Charge transfer with six strictly correlated electrons on 9 sites of a square lattice

A finite lattice model has six electrons, at most two per site. The sites are A (3,0), B (3,1), C (4,1), D (0,2), E (1,2), F (2,2), G (4,2), H (1,3), J (2,3):

        A
        B C
  D E F   G
    H J

The screened pair energy 120 exp(−r/5)/r is rounded to w = 98, 64, 40, 34, 24, 22, 20, 16, 13, 13 at squared distances r² = 1, 2, 4, 5, 8, 9, 10, 13, 16, 17. A pair on one site has w = 150. For 0 ≤ x ≤ 1 the mean occupations are ρ = A 0.2, B 0.3, C 0.2, D 1.2, E 0.9, F 0.6, G x, H 1.6 − x, J 1. A plan is a mixture of configurations (lists of occupied sites) with these means, and V(x) is the least mean repulsion of any plan.

The pair energies are
    A   B   C   D   E   F   G   H   J
A 150  98  64  16  24  34  34  16  20
B     150  98  20  34  64  64  24  34
C         150  13  20  34  98  16  24
D             150  98  40  13  64  34
E                 150  98  22  98  64
F                     150  40  64  98
G                         150  20  34
H                             150  98
J                                 150

Lower bounds. For a potential u on the sites, let c be the least of repulsion minus summed u over the 1554 configurations. Averaging over a plan gives V(x) ≥ c + Σ u_i ρ_i(x), a line of slope u_G − u_H. Each u below is optimal at the stated x, and a configuration that attains c is in brackets.
1. At x = 0, u = (3, 47, 0, 267, 371, 275, 18, 367, 295) has c = 866 − 1578 = −712 (ADEFHJ) and Σuρ = 1716.2 − 349x, so V ≥ 1004.2 − 349x.
2. At x = 1, u = (0, 66, 61, 195, 274, 230, 83, 216, 208) has c = 669 − 990 = −321 (ADEFGJ) and Σuρ = 1204.2 − 133x, so V ≥ 883.2 − 133x.
3. Lines 1 and 2 cross at x ≈ 0.56, where u = (0, 66, 2, 236, 315, 230, 24, 305, 241) has c = 655 − 1121 = −466 (ADEGHJ) and Σuρ = 1453.9 − 281x, so V ≥ 987.9 − 281x.
4. Lines 1 and 3 cross at x ≈ 0.24, where u = (3, 48, 0, 265, 343, 250, 21, 341, 277) has c = 788 − 1401 = −613 (ADDFHJ) and Σuρ = 1614.3 − 320x, so V ≥ 1001.3 − 320x.
5. Lines 2 and 3 cross at x ≈ 0.71, where u = (0, 66, 2, 199, 278, 230, 24, 216, 204) has c = 717 − 983 = −266 (ADEEGJ) and Σuρ = 1196.8 − 192x, so V ≥ 930.8 − 192x.
6. Lines 3 and 4 cross at x ≈ 0.34, where u = (3, 57, 0, 246, 325, 233, 22, 315, 251) has c = 866 − 1373 = −507 (ADEFHJ) and Σuρ = 1500.2 − 293x, so V ≥ 993.2 − 293x.
7. Lines 3 and 5 cross at x ≈ 0.64, where u = (0, 66, 2, 236, 315, 230, 24, 253, 204) has c = 717 − 1094 = −377 (ADEEGJ) and Σuρ = 1333.7 − 229x, so V ≥ 956.7 − 229x.
8. Lines 2 and 5 cross at x ≈ 0.81, where u = (0, 66, 57, 199, 278, 230, 79, 216, 204) has c = 717 − 1038 = −321 (ADEEGJ) and Σuρ = 1207.8 − 137x, so V ≥ 886.8 − 137x.
9. Lines 3 and 6 cross at x ≈ 0.44, where u = (3, 64, 0, 239, 318, 233, 22, 308, 244) has c = 866 − 1345 = −479 (ADEFHJ) and Σuρ = 1469.4 − 286x, so V ≥ 990.4 − 286x.

Upper bounds. At both ends, and wherever the highest line changes, a plan attains it:
x = 0: 0.3 BDEHHJ + 0.2 ADEFHJ + 0.2 DDFHHJ + 0.1 CDEEHJ + 0.1 CDEFHJ + 0.1 DEFHHJ costs 0.3·1002 + 0.2·866 + 0.2·1126 + 0.1·959 + 0.1·863 + 0.1·1230 = 1004.2.
Lines 1 and 4, x = 2.9/29 = 0.1: 0.3 BDEHHJ + 0.2 ADEFHJ + 0.2 CDEFHJ + 0.2 DDFHHJ + 0.1 DEEGHJ costs 0.3·1002 + 0.2·866 + 0.2·863 + 0.2·1126 + 0.1·977 = 969.3.
Lines 4 and 6, x = 8.1/27 = 0.3: 0.3 BDEHHJ + 0.2 ADEFHJ + 0.2 CDEFHJ + 0.2 DDFGHJ + 0.1 DEEGHJ costs 0.3·1002 + 0.2·866 + 0.2·863 + 0.2·806 + 0.1·977 = 905.3.
Lines 6 and 9, x = 2.8/7 = 0.4: 0.2 BDEHHJ + 0.2 CDEFHJ + 0.2 DDFGHJ + 0.1 ADEFHJ + 0.1 ADEGHJ + 0.1 BDEEHJ + 0.1 DEFGHJ costs 0.2·1002 + 0.2·863 + 0.2·806 + 0.1·866 + 0.1·655 + 0.1·1012 + 0.1·885 = 876.
Lines 9 and 3, x = 2.5/5 = 0.5: 0.2 ADEGHJ + 0.2 CDEFHJ + 0.2 DEFGHJ + 0.1 BDDFHJ + 0.1 BDEEHJ + 0.1 BDEHHJ + 0.1 DDFGHJ costs 0.2·655 + 0.2·863 + 0.2·885 + 0.1·848 + 0.1·1012 + 0.1·1002 + 0.1·806 = 847.4.
Lines 3 and 7, x = 31.2/52 = 0.6: 0.2 ADEGHJ + 0.2 CDEFHJ + 0.2 DEFGHJ + 0.1 BDDFHJ + 0.1 BDEEHJ + 0.1 BDEGHJ + 0.1 DDFGHJ costs 0.2·655 + 0.2·863 + 0.2·885 + 0.1·848 + 0.1·1012 + 0.1·721 + 0.1·806 = 819.3.
Lines 7 and 5, x = 25.9/37 = 0.7: 0.2 BDEGHJ + 0.2 CDEFHJ + 0.2 DEFGHJ + 0.1 ADEEGJ + 0.1 ADEGHJ + 0.1 BDDFHJ + 0.1 DDFGHJ costs 0.2·721 + 0.2·863 + 0.2·885 + 0.1·717 + 0.1·655 + 0.1·848 + 0.1·806 = 796.4.
Lines 5 and 8, x = 44/55 = 0.8: 0.3 BDEGHJ + 0.2 CDEFHJ + 0.2 DDFGHJ + 0.1 ADEEGJ + 0.1 ADEFGJ + 0.1 DEFGHJ costs 0.3·721 + 0.2·863 + 0.2·806 + 0.1·717 + 0.1·669 + 0.1·885 = 777.2.
Lines 8 and 2, x = 3.6/4 = 0.9: 0.3 BDEGHJ + 0.2 ADEFGJ + 0.2 DDFGHJ + 0.1 CDEEGJ + 0.1 CDEFHJ + 0.1 DEFGHJ costs 0.3·721 + 0.2·669 + 0.2·806 + 0.1·774 + 0.1·863 + 0.1·885 = 763.5.
x = 1: 0.3 BDEGHJ + 0.2 ADEFGJ + 0.2 DDFGHJ + 0.1 CDEEGJ + 0.1 CDEFGJ + 0.1 DEFGHJ costs 0.3·721 + 0.2·669 + 0.2·806 + 0.1·774 + 0.1·730 + 0.1·885 = 750.2.
Mixing neighbouring plans attains it in between, so V is exact throughout. Its greatest sag below its end-to-end chord is 32.5, and relative to that the largest gap was 67% with 2 lines, 18% with 3 or 4, 6.7% with 5 or 6, 1.1% with 7 and 0.90% with 8.

At a kink two potentials are optimal, so their difference stops a combination of counts n from fluctuating:
x | slope | in every optimal plan
0.1 | −349 → −320 | 3n(G) + n(B) − 2n(D) − 18n(J) − 25n(F) − 26n(H) − 28n(E) = −99, and also n(BFG) = 1
0.3 | −320 → −293 | 35n(B) + 27n(G) + 26n(AC) + 9n(F) + 8n(E) + 7n(D) = 50, and also n(ABCG) = 1
0.4 | −293 → −286 | 2n(B) + n(ACFG) = 2
0.5 | −286 → −281 | n(BCG) = 1
0.6 | −281 → −229 | 52n(H) + 37n(J) = 89
0.7 | −229 → −192 | n(DEH) = 3
0.8 | −192 → −137 | n(CG) = 1
0.9 | −137 → −133 | n(CGJ) − n(DE) = 0
For any bias b between −192 and −137, V(x) − bx is least at x = 0.8.